Building the Kantorovich potential of three electrons on 11 sites of a square lattice

A finite lattice model has three electrons, at most one per site. The sites are A (2,0), B (2,1), C (0,2), D (1,2), E (3,2), F (1,3), G (2,3), H (3,3), J (2,4), K (3,4), L (4,4):

      A
      B
  C D   E
    F G H
      J K L

The softened Coulomb pair energy 240/(r + 2) is rounded to w = 80, 70, 60, 57, 50, 48, 46, 43, 40, 39, 37 at squared distances r² = 1, 2, 4, 5, 8, 9, 10, 13, 16, 17, 20. The mean occupations are ρ = A 0.1, B 0.3, C 0.1, D 0.3, E 0.4, F 0.4, G 0.4, H 0.2, J 0.1, K 0.3, L 0.4. A plan is a mixture of configurations (lists of occupied sites) with these means, and V is the least mean repulsion of any plan. No quantum state with these occupations has less.

The pair energies are
   B  C  D  E  F  G  H  J  K  L
A 80 50 57 57 46 48 46 40 39 37
B    57 70 70 57 60 57 48 46 43
C       80 48 70 57 46 50 43 37
D          60 80 70 57 57 50 43
E             57 70 80 57 60 57
F                80 60 70 57 46
G                   80 80 70 57
H                      70 80 70
J                         80 60
K                            80

Given any potential u on the sites, call a configuration's repulsion minus its sum of u its net energy. If c is the lowest of the 165 net energies, averaging gives V ≥ c + Σ u_i ρ_i. Start from the potential of ρ less the one unit of charge nearest the site (its own first), rounded: u = A 88, B 107, C 95, D 114, E 119, F 114, G 129, H 126, J 115, K 112, L 97. The lowest is AFH, with c = 152 − 88 − 114 − 126 = −176, so V ≥ −176 + 338.5 = 162.5.

If every lowest configuration has at most k electrons in a set S, but ρ(S) > k, raising u on S by δ gains δ(ρ(S) − k), until a fuller configuration ties. Each step scans many sets for an S with a large gain. It lists the configurations that are lowest, then one that ties with them soonest and its present net energy.
1. S = EFGL has ρ = 1.6 but gets 1 from AFH. BGL has 2 there, at 160 − 107 − 129 − 97 = −173, so δ = 3. Now u = (88, 107, 95, 114, 122, 117, 132, 126, 115, 112, 100), c = −179, V ≥ 164.3.
2. S = CDFG has ρ = 1.2 but gets 1 from AFH, BGL, EFL. CGL has 2 there, at 151 − 95 − 132 − 100 = −176, so δ = 3. Now u = (88, 107, 98, 117, 122, 120, 135, 126, 115, 112, 100), c = −182, V ≥ 164.9.
3. S = BCDFJK has ρ = 1.5 but gets 1 from AFH, BGL, CGL, DGL, EFL. BFL has 2 there, at 146 − 107 − 120 − 100 = −181, so δ = 1. Now u = (88, 108, 99, 118, 122, 121, 135, 126, 116, 113, 100), c = −183, V ≥ 165.4.
4. S = FGJK has ρ = 1.2 but gets 1 from AFH, BFL, BGL, CEK, CGL, DEK, DGL, EFL. BFK has 2 there, at 160 − 108 − 121 − 113 = −182, so δ = 1. Now u = (88, 108, 99, 118, 122, 122, 136, 126, 117, 114, 100), c = −184, V ≥ 165.6.
5. S = BCDEFGH has ρ = 2.1 but gets 2 from AFH, BFK, BFL, BGL, CEK, CGL, DEK, DGL, EFK, EFL. BFH has 3 there, at 174 − 108 − 122 − 126 = −182, so δ = 2. Now u = (88, 110, 101, 120, 124, 124, 138, 128, 117, 114, 100), c = −188, V ≥ 165.8.
6. S = J has ρ = 0.1 but gets none from AFH, BFH, BFK, BFL, BGL, CEG, CEK, CGL, DEK, DGL, EFK, EFL. CEJ has 1 there, at 155 − 101 − 124 − 117 = −187, so δ = 1. Now u = (88, 110, 101, 120, 124, 124, 138, 128, 118, 114, 100), c = −188, V ≥ 165.9.

The lowest configurations can now be mixed into ρ, and such a plan attains the bound:
probability | configuration | repulsion | sum of u
0.2 | BGL | 60 + 43 + 57 = 160 | 348
0.2 | DGL | 70 + 43 + 57 = 170 | 358
0.2 | EFK | 57 + 60 + 57 = 174 | 362
0.1 | AFH | 46 + 46 + 60 = 152 | 340
0.1 | BFH | 57 + 57 + 60 = 174 | 362
0.1 | CEK | 48 + 43 + 60 = 151 | 339
0.1 | DEJ | 60 + 57 + 57 = 174 | 362
Hence V = 0.2·160 + 0.2·170 + 0.2·174 + 0.1·152 + 0.1·174 + 0.1·151 + 0.1·174 = 165.9, which is 80.15 below the mean field, Σ_{i<j} w_ij ρ_i ρ_j = 246.05. Relative to that 80.15, the gap was 4.2% initially, 2.0% after step 1, 0.62% after step 3 and 0.12% after step 5.

Other starting points would have given:
trial potential | u, rounded | lowest | V ≥ | gap
zero | 0, 0, 0, 0, 0, 0, 0, 0, 0, 0, 0 | ACL | 124 | 52%
the Hartree potential Σ_{j≠i} w_ij ρ_j | 146, 157, 158, 168, 163, 162, 177, 190, 185, 168, 141 | CHJ | 125 | 51%
the Fermi–Amaldi potential, 2/3 of Σ_{j≠i} w_ij ρ_j | 97, 104, 105, 112, 109, 108, 118, 127, 124, 112, 94 | AHJ | 136 | 37%